Lehmann's bounds on three ¹Σ⁺ levels of BH₃⁶⁺ (line, R = 2 bohr)

Two electrons move in the continuum around fixed nuclei: H(1), B, H(2) and H(3) lie on a line in that order, with spacing R, where R = 2. In atomic units Ĥ = h₁ + h₂ + 1/r₁₂, with h = −∇²/2 − 1/r_H(1) − 5/r_B − 1/r_H(2) − 1/r_H(3). Energies omit the nuclear repulsion, 1/2 + 2·5/2 + 1/4 + 5/4 + 1/6 ≈ 7.167. The point group is C∞v, of whose rotations about the z axis only multiples of 45° are used to sort the states. In the sector ¹Σ⁺ (totally symmetric), the levels are E₀ ≤ E₁ ≤ …, with each multiplet counted once. Enclose the lowest few together.

Energy bounds are rounded outwards (lower ones and ρ down, upper ones up), and certified gaps are rounded up. Heights above E₀ and their percentages come from the printed bounds.

The states of h below −1.43 are counted by the eigenvalues above 1 of its Birman–Schwinger kernel. Expanding that in 2024 Sturmians, with a bound on the rest, shows that eigenvalue number 32 is at most 0.985, so there are only 31: 11×σ + 6×π + 3×δ + φ. Gaussian orbitals |i⟩ approximate those, and 7×σ + 3×π + δ more allow for correlation. Bounds on their residuals prove h ≥ Σ eᵢ|i⟩⟨i| − 1.43(1 − P), where P projects on all 46. These are the main ones used below, with their radius about the centre of charge, their mean inverse distance from each kind of centre (which shows where they sit) and their e:

orbital | √⟨r²⟩ | ⟨1/r_H(1)⟩ | ⟨1/r_B⟩ | ⟨1/r_H(2)⟩ | ⟨1/r_H(3)⟩ | e
1σ | 0.608 | 0.50 | 5.01 | 0.50 | 0.25 | −13.767
2σ | 1.09 | 0.45 | 1.18 | 0.73 | 0.29 | −4.541
3σ | 1.54 | 0.66 | 1.23 | 0.42 | 0.23 | −4.394
4σ | 1.9 | 0.33 | 0.65 | 1.21 | 0.48 | −3.170
5σ | 2.5 | 1.18 | 0.67 | 0.35 | 0.22 | −2.870
6σ | 2.7 | 0.38 | 0.55 | 0.46 | 0.43 | −2.394
7σ | 3.1 | 0.23 | 0.46 | 0.52 | 0.89 | −2.234

Without repulsion a configuration has its bare energy, the sum of its e. A state with an electron outside P is only known to lie above −13.767 − 1.43 = −15.197, a ceiling on every bound from these orbitals. Bazley's projection restores part of the repulsion: by Cauchy–Schwarz, 1/r₁₂ is at least the operator that is (Q r₁₂ Q)⁻¹ on a set Q of configurations and 0 elsewhere, so that replacement lowers every level.

Alone in Q, a configuration is lifted by 1/⟨r₁₂⟩, which is less than its true ⟨1/r₁₂⟩, while the others stay at their bare energies. The lowest few are:

sector | configuration | bare | ⟨r₁₂⟩ | bare + 1/⟨r₁₂⟩ | ⟨1/r₁₂⟩
¹Σ⁺ | (1σ)² | −13.767 − 13.767 = −27.534 | 0.4370 | −25.25 | 3.13
¹Σ⁺ | 1σ 2σ | −13.767 − 4.541 = −18.308 | 1.117 | −17.41 | 1.21
¹Σ⁺ | 1σ 3σ | −13.767 − 4.394 = −18.161 | 1.226 | −17.35 | 1.16
¹Σ⁺ | 1σ 4σ | −13.767 − 3.170 = −16.937 | 2.100 | −16.46 | 0.637
¹Σ⁺ | 1σ 5σ | −13.767 − 2.870 = −16.637 | 2.017 | −16.14 | 0.678
¹Σ⁺ | 1σ 6σ | −13.767 − 2.394 = −16.161 | 2.588 | −15.77 | 0.536
¹Σ⁺ | 1σ 7σ | −13.767 − 2.234 = −16.001 | 3.277 | −15.70 | 0.443

That projection supplies a ρ ≤ Eₙ. Take the lowest n Ritz functions ψ of K correlated Gaussians, with upper bounds λ and residuals r = (Ĥ − λ)ψ. If their matrix of (Ĥ − x)(Ĥ − ρ) has k negative eigenvalues, then at least k levels lie between x and ρ, so Eₙ₋ₖ > x. That is Lehmann's bound. Even with half its kinetic energy, h is certified to stay above −30. So with T the electrons' kinetic energy and any s > 0, Ĥ + c ≥ (T + s)/2 for c = 60 + s/2. Dividing the product by Ĥ + c gives a weighted bound, in which (ρ + c)μ takes the place of ‖r‖² when x is near λ, for a certified μ ≥ 2⟨r|(T + s)⁻¹|r⟩. For comparison, "one by one" estimates the gap from applying that to single functions from the top down, each taking as its ρ the better of the result for the level above and Bazley's bound on it.

¹Σ⁺ has 18·19/2 (σ⊗σ) + 9·10/2 (π⊗π) + 4·5/2 (δ⊗δ) + 1·2/2 (φ⊗φ) = 227 configurations. With Q made from the lowest orbitals:

orbitals | size of Q | E₀ ≥ | E₁ ≥ | E₂ ≥ | E₃ ≥
1 | 1 | −25.246 | −18.308 | −18.161 | −16.937
2 | 3 | −25.237 | −18.161 | −17.408 | −16.937
3 | 6 | −25.185 | −17.421 | −17.297 | −16.937
5 | 7 | −25.181 | −17.419 | −17.294 | −16.937
7 | 16 | −25.168 | −17.388 | −17.271 | −16.411
12 | 25 | −25.161 | −17.385 | −17.252 | −16.407
18 | 47 | −25.148 | −17.371 | −17.248 | −16.391
31 | 94 | −25.140 | −17.364 | −17.238 | −16.382
37 | 155 | −25.072 | −17.335 | −17.202 | −16.363
46 | 227 | −24.757 | −17.289 | −17.144 | −16.330

Take n = 3, ρ = −16.33, s = 20 and c = 70. In brackets is each Ritz value's gap to its weighted lower bound, with both rounded outwards:

K | λ₀ | λ₁ | λ₂ | seconds
12 | −24.426 (6.739) | −17.073 (9.618) | −17.001 (6.858) | 0.9
24 | −24.517 (0.233) | −17.216 (2.837) | −17.072 (2.225) | 1.8
48 | −24.529 (0.023) | −17.244 (0.677) | −17.097 (0.435) | 3.9
96 | −24.5309 (0.0031) | −17.250 (0.053) | −17.100 (0.058) | 11
192 | −24.53112 (0.00026) | −17.2507 (0.0065) | −17.1008 (0.0064) | 38
384 | −24.531132 (0.000069) | −17.25076 (0.00099) | −17.10087 (0.00096) | 140

At K = 384, the certified gaps compare with the estimates from the matrix's diagonal alone:

level | ‖r‖²/(ρ − λ) | unweighted gap | μ(ρ + c)/(ρ − λ) | weighted gap | one by one
E₀ | 2.91/8.201132 ≈ 0.35 | 0.36 | 1.05×10⁻⁵·53.67/8.201132 ≈ 6.9×10⁻⁵ | 0.000069 | 7.6×10⁻⁵
E₁ | 3.24/0.92076 ≈ 3.5 | 4.4 | 1.69×10⁻⁵·53.67/0.92076 ≈ 0.00099 | 0.00099 | 0.0060
E₂ | 3.50/0.77087 ≈ 4.5 | 3.7 | 1.37×10⁻⁵·53.67/0.77087 ≈ 0.00095 | 0.00096 | 0.00095

level | leading configurations (uncertified) | best enclosure | height above E₀
E₀ | (1σ)² 98% | [−24.531201, −24.531132] | —
E₁ | 1σ 2σ 85%, 1σ 4σ 6% | [−17.25175, −17.25076] | [7.279382, 7.280441] (±0.0073%)
E₂ | 1σ 3σ 87%, 1σ 2σ 5% | [−17.10183, −17.10087] | [7.429302, 7.430331] (±0.0069%)